The magnetization curve of the spin-(5/2, 1) Heisenberg bond-alternating chain

Each cell n ∈ ℤ has spins aₙ and bₙ of lengths 5/2 and 1 (ħ = 1), and

H = H₀ − h Sᶻ_total, with H₀ = Σₙ [aₙ·bₙ + 1.5 bₙ·aₙ₊₁].

Bound M, the ground state's Sᶻ per cell, for h ≥ 0.

Bounds on energies, M and h are rounded outwards (lower ones down, upper ones up). Widths come from the printed bounds.

Let e(h) be the ground-state energy per cell. At h = 4.5, the translates of

K = a₂·b₂ + 1.5 b₁·a₂ − 4.5 aᶻ₂ − 2.75 bᶻ₁ − 1.75 bᶻ₂

add up to H. The lowest sectors of K begin at −14.3301 for total Sᶻ = ½ (9 states), −14.300 for 3/2 (8), −13.672 for 5/2 (6) and −12.170 for 7/2 (3). So e(4.5) ≥ −14.331.

Below, L ≤ e comes in the same way from clusters of up to six spins, with optimized weights. These are separate certificates, which are not printed, and L(4.5) = −14.221 improves on the bound from K. A matrix-product state with ⟨H₀⟩ ≤ ε and magnetization m (both rounded safely) gives e ≤ U = ε − hm, rounded up. Reversing all spins shows that M ≥ 0 for h > 0. A ground state at h is a trial state at h′, so (h′ − h)M ≤ U(h) − L(h′), and the best h′ on each side gives the last column. A cluster certificate proves M = 3.5 for h > 8.751.

h | ε | m | U | L | proved M
0 | −7.4432 | 1.5 | −7.4432 | −7.489 | within ±1.51
0.75 | −7.4432 | 1.5 | −8.5682 | −8.588 | 1.438 to 1.507
1.5 | −7.4432 | 1.5 | −9.6932 | −9.711 | 1.473 to 1.509
2.25 | −7.4432 | 1.5 | −10.8182 | −10.836 | 1.486 to 1.513
3 | −7.4432 | 1.5 | −11.9432 | −11.961 | 1.491 to 1.519
3.75 | −7.4432 | 1.5 | −13.0682 | −13.088 | 1.493 to 1.538
4.5 | −7.4432 | 1.5 | −14.1932 | −14.221 | 1.49 to 1.72
5.25 | −5.9566 | 1.7992 | −15.4024 | −15.481 | 1.57 to 2.08
6 | −4.1141 | 2.1268 | −16.8749 | −16.958 | 1.85 to 2.40
6.75 | −2.0122 | 2.4565 | −18.5935 | −18.67 | 2.18 to 2.69
7.5 | 0.227 | 2.7701 | −20.5487 | −20.611 | 2.50 to 3.00
8.25 | 2.8692 | 3.1054 | −22.7503 | −22.792 | 2.85 to 3.34
9 | 6.25 | 3.5 | −25.25 | −25.25 | 3.5

The trial energy −7.4432 − 1.5h exceeds L(0) by at most 0.0458 and L(4.5) by at most 0.0278, so 1.5 − 0.0458/h ≤ M ≤ 1.5 + 0.0278/(4.5 − h) in between. For 1.125 ≤ h ≤ 3.375, this keeps M within 1.459 to 1.525, where 3/2 is 3/7 of saturation. The trial state at h = 0 has, averaged over n, ⟨aᶻₙ⟩ = 2.296, ⟨bᶻₙ⟩ = −0.796, ⟨aₙ·bₙ⟩ = −2.728 and ⟨bₙ·aₙ₊₁⟩ = −3.143.

At h = 2.25, the rows 0.75 and 4.5 give (−8.588 + 10.8182)/1.5 ≤ M ≤ (−10.8182 + 14.221)/2.25. That interval depends on the cluster (a run of sites in the order a₁, b₁, a₂, …) as follows.

best of up to three clusters of each length, by the sum of both L | L(0.75) | L(4.5) | M(2.25) | width, as a part of saturation | time
a₁b₁a₂ | −8.716 | −14.934 | 1.40 to 1.83 | 12% | 0.06 s
b₁…a₃ | −8.669 | −14.299 | 1.43 to 1.55 | 3.4% | 0.1 s
b₁…b₃ | −8.619 | −14.227 | 1.466 to 1.516 | 1.4% | 0.3 s
first table (up to 6 spins) | −8.588 | −14.221 | 1.486 to 1.513 | 0.77% | 1 s

The rounded table can't prove an exactly flat plateau, but it limits how wide one can be. A state of magnetization M has ⟨H₀⟩ ≥ L + hM for every row of the first table. To be a ground state it must lie at or below every trial energy, which is possible only between the fields listed here for chosen values of M.

M | ⟨H₀⟩ ≥ | lowest h | highest h
1/2 | −7.489 | 0 | (−7.4432 + 7.489)/(1.5 − 0.5) ≤ 0.05
3/2 | −7.461 | 0 | (−5.9566 + 7.461)/(1.7992 − 1.5) ≤ 5.03
5/2 | −1.795 | (−1.795 + 4.1141)/(2.5 − 2.1268) ≥ 6.21 | (0.227 + 1.795)/(2.7701 − 2.5) ≤ 7.49